Weighted clusters for the spin-1/2 Heisenberg model on the breathing pyrochlore lattice, J = (1, 0.6)

Spins 1/2 sit on the infinite breathing pyrochlore lattice. Its 3D cell has four sites (A1 to A4), and A2(0,0,1) is A2 shifted by (0,0,1) cells. Each cell's twelve bonds form two symmetry classes:
class 1, J₁ = 1: A1–A2, A1–A3, A1–A4, A2–A3, A2–A4, A3–A4 (making tetrahedra)
class 2, J₂ = 0.6: A1–A2(0,0,1), A1–A3(0,−1,0), A1–A4(−1,0,0), A2–A3(0,−1,−1), A2–A4(−1,0,−1), A3–A4(−1,1,0) (making tetrahedra)
H = Σ J Sᵢ·Sⱼ counts each bond once, with ħ = 1. Bound the ground-state energy per site, e.

Bounds are rounded outwards (lower ones down, upper ones up), and a tiny safety margin can shift even round values. Unless stated otherwise, gaps and percentages come from the printed numbers.

Let c₁, c₂ be the means of ⟨S·S⟩ over each class. Then e = 1.5 c₁ + 0.9 c₂. Adding angular momenta shows 3c₂ ≥ −3/4 on a triangle (A1, A2(0,0,1), A4(−1,0,0)) and 3c₁ ≥ −3/4 on a triangle (A1, A2, A4). Multiplying by 0.3 and 0.5 and summing gives e ≥ −0.6000.

Any state bounds e from above. These repeat a unit along the given cell vectors, perhaps with commuting or disjoint gates on top, so that interval arithmetic can evaluate them on the infinite lattice.
optimized unit | repeated by | e ≤
four unentangled spins | (1,0,0) (0,1,0) (0,0,1) | −0.2 + 10⁻⁶
four spins with 12 commuting gates exp(−iθSᶻSᶻ), one a bond, in local axes | (1,0,0) (0,1,0) (0,0,1) | −0.375 + 10⁻⁶
one 16-site cluster | (1,1,1) (1,−1,1) (1,−1,−1) | −0.3935
one 16-site cluster joined by four 4-site gates | (1,1,1) (1,−1,1) (1,−1,−1) | −0.3948

For Anderson's cluster bound, spread one cell's total couplings, 6 for c₁ and 3.6 for c₂, over the matching terms in a cluster, to make an operator W. Averaged over its symmetry copies, ⟨W⟩ = 4e in the ground state, so e ≥ λ/4 for its lowest eigenvalue λ. The weights can be tuned, and other terms added with weights that cancel over equivalent places, since neither changes that average. These are six of 46 clusters tried with tuned weights, each the best trade-off of bound and simplicity in its size range, except III, picked as a weaker contrast:
I, a class-1 triangle with two of its ten neighbours: A1, A2, A4, A1(0,0,−1), A4(−1,0,−1)
II, A1 with its six neighbours: A1, A2, A3, A4, A2(0,0,1), A3(0,−1,0), A4(−1,0,0)
III, a class-1 bond with four of its eight neighbours and two further sites: A1, A2, A3, A4, A1(0,0,−1), A2(0,0,1), A3(1,−1,0), A4(−1,1,0)
IV, a class-1 bond with its eight neighbours: A1, A2, A3, A4, A1(0,0,−1), A2(0,0,1), A3(0,−1,0), A4(−1,0,0), A3(0,−1,−1), A4(−1,0,−1)
V, A1 with its six neighbours and six further sites: A1, A2, A3, A4, A2(0,0,1), A3(0,−1,0), A4(−1,0,0), A1(0,0,−1), A3(0,−1,−1), A4(−1,0,−1), A1(0,0,1), A3(0,0,1), A4(0,0,1)
VI, a class-1 bond with its eight neighbours and six further sites: A1, A2, A3, A4, A1(0,0,−1), A2(0,0,1), A1(0,0,1), A2(0,0,−1), A3(0,−1,0), A4(−1,0,0), A3(0,−1,−1), A4(−1,0,−1), A3(0,0,1), A3(0,0,−1), A4(0,0,1), A4(0,0,−1)

The table has certified lower bounds on e, with the number of free weights in brackets. The gap is from a row's best bound to the best trial state's energy, relative to that energy's magnitude, 0.3948.
cluster | sites | bonds by class | equal weights | tuned weights | added pair terms | added four-site terms | gap | seconds
I | 5 | 3+3 | −0.6001 | −0.6001 (2) | none free | none free | 52% | <0.1
II | 7 | 6+6 | −0.5090 | −0.4603 (2) | none free | none free | 17% | <0.1
III | 8 | 6+4 | −0.7859 | −0.7859 (1) | none free | −0.7859 (2) | 99% | 0.3
IV | 10 | 6+12 | −0.5090 | −0.4598 (5) | −0.4598 (8) | −0.4593 (43) | 16% | 0.7
V | 13 | 12+12 | −0.5041 | −0.4554 (14) | −0.4547 (30) | not run | 15% | 6
VI | 16 | 18+12 | −0.5036 | −0.4549 (9) | −0.4541 (19) | not run | 15% | 35
On VI, tuned weights close 45% of the gap from −0.5036 and added pair terms 0.74%. The 7 sites of II beat the 8 of III by 0.3256.

Number the sites of V from 1 to 13. Each row's terms share its weight evenly.
for | terms | equal weight | mean in a ground state of that W | tuned weight
c₁ | 1–2 | 0.5 | −0.617 | 1.157
c₁ | 1–3, 1–4 | 1 | 0.000 | 1.42
c₁ | 2–3, 2–4 | 1 | 0.000 | 1.693
c₁ | 3–4 | 0.5 | −0.750 | 0.432
c₁ | 5–11 | 0.5 | −0.248 | 0.321
c₁ | 5–12, 5–13 | 1 | −0.233 | 0.641
c₁ | 11–12, 11–13 | 1 | −0.245 | 0.224
c₁ | 12–13 | 0.5 | −0.261 | 0.112
c₂ | 1–5 | 0.3 | −0.168 | 0.576
c₂ | 1–6, 1–7 | 0.6 | 0.000 | 0.745
c₂ | 2–8 | 0.3 | −0.269 | 0.418
c₂ | 2–9, 2–10 | 0.6 | −0.033 | 0.836
c₂ | 5–6, 5–7 | 0.6 | 0.000 | 0.561
c₂ | 6–7 | 0.3 | −0.750 | 0.139
c₂ | 8–9, 8–10 | 0.6 | −0.074 | 0.217
c₂ | 9–10 | 0.3 | −0.603 | 0.108
Equal weights let c₁ be −0.750 on 3–4 but 0.000 on the equivalent 2–3. Tuning gives these two terms the weights 0.43 and 0.85, and both means become −0.216 in a mixture of the tuned W's lowest states. For total Sᶻ = 1/2, 3/2, 5/2, 7/2, 9/2, W's lowest levels are −1.8222, −1.8222, −1.8218, −1.8213, −1.3783, and no other sector goes below the least of them. With these rounded weights, interval Cholesky factorization proves W ≥ −1.8222, so e ≥ −0.4556. The table's −0.4554 comes from a separate certificate, with the weights tuned to seven decimals.

That optimum still tells apart operators that the lattice makes equivalent. Added terms equalize the sets (a) and (b) in turn, each the best of up to four tried, using 13 of the 16 further free weights.
set | added terms | mean just before its turn | weight
(a) | S·S on 1–9, 1–10 | 0.019 | 0.1288
(a) | S·S on 1–12, 1–13 | 0.035 | −0.0689
(a) | S·S on 2–6, 2–7 | 0.059 | −0.0411
(a) | S·S on 3–5, 4–5 | 0.050 | −0.2173
(a) | S·S on 3–7, 4–6 | 0.016 | −0.1281
(a) | S·S on 3–8, 4–8 | 0.039 | 0.1792
(a) | S·S on 3–10, 4–9 | 0.050 | 0.1414
(a) | S·S on 6–11, 7–11 | 0.048 | 0.0135
(a) | S·S on 6–13, 7–12 | 0.040 | −0.0075
(b) | S·S on 1–8 | 0.013 | 0.0832
(b) | S·S on 1–11 | 0.007 | −0.0178
(b) | S·S on 2–5 | 0.012 | −0.0951
(b) | S·S on 3–6, 4–7 | 0.012 | −0.1282
(b) | S·S on 3–9, 4–10 | 0.019 | 0.1568
(b) | S·S on 6–12, 7–13 | 0.021 | 0.0011
The 16 earlier weights are now 1.1592, 1.2417, 1.811, 0.4187, 0.3462, 0.6751, 0.2337, 0.1144, 0.4654, 0.6085, 0.5043, 0.9726, 0.5823, 0.1413, 0.2187, 0.1069. With this rounding, W ≥ −1.8190, so e ≥ −0.4548, a gain of 0.0008. With unrounded weights, the two steps bring 76% and 24% of the gain. The table's −0.4547 comes from a separate certificate, with all 30 free weights tuned to seven decimals.

The best lower bound is the table's entry for VI with added pair terms, whose certificate isn't printed. So −0.4541 ≤ e ≤ −0.3948, which is 0.1948 to 0.2541 below the unentangled state's −0.2. Diagonalizing 20 sites with periods (1,0,2) (1,−1,−1) (0,2,1) gives an uncertified −0.4355.
uncertified mean | optimum of cluster VI | best trial state | difference × coefficient in e
c₁ | −0.2159 | −0.2187 | −0.0042
c₂ | −0.1447 | −0.0743 | 0.0634
The last column adds up to 0.0592, which differs from cluster VI's gap of 0.0593 owing to rounding.

Retuning cluster V, without added terms, at other values of J₂ gives these bounds, beside its uncertified means:
J₂ | e ≥ | c₁ | c₂
0 | −0.3751 | −0.25 | 0.00
0.2 | −0.3869 | −0.24 | −0.07
0.4 | −0.4157 | −0.23 | −0.12
0.8 | −0.5030 | −0.20 | −0.17
1.4 | −0.6745 | −0.16 | −0.21
Used as a trial state at another J₂, the original ground state has energy e + (1.5 c₂)(J₂ − 0.6), which can't be below that row's bound. Since e ≤ −0.3948, J₂ = 1.4 gives c₂ ≥ (−0.6745 + 0.3948)/1.2 ≥ −0.234 and J₂ = 0 gives c₂ ≤ (−0.3751 + 0.3948)/(−0.9) ≤ −0.021.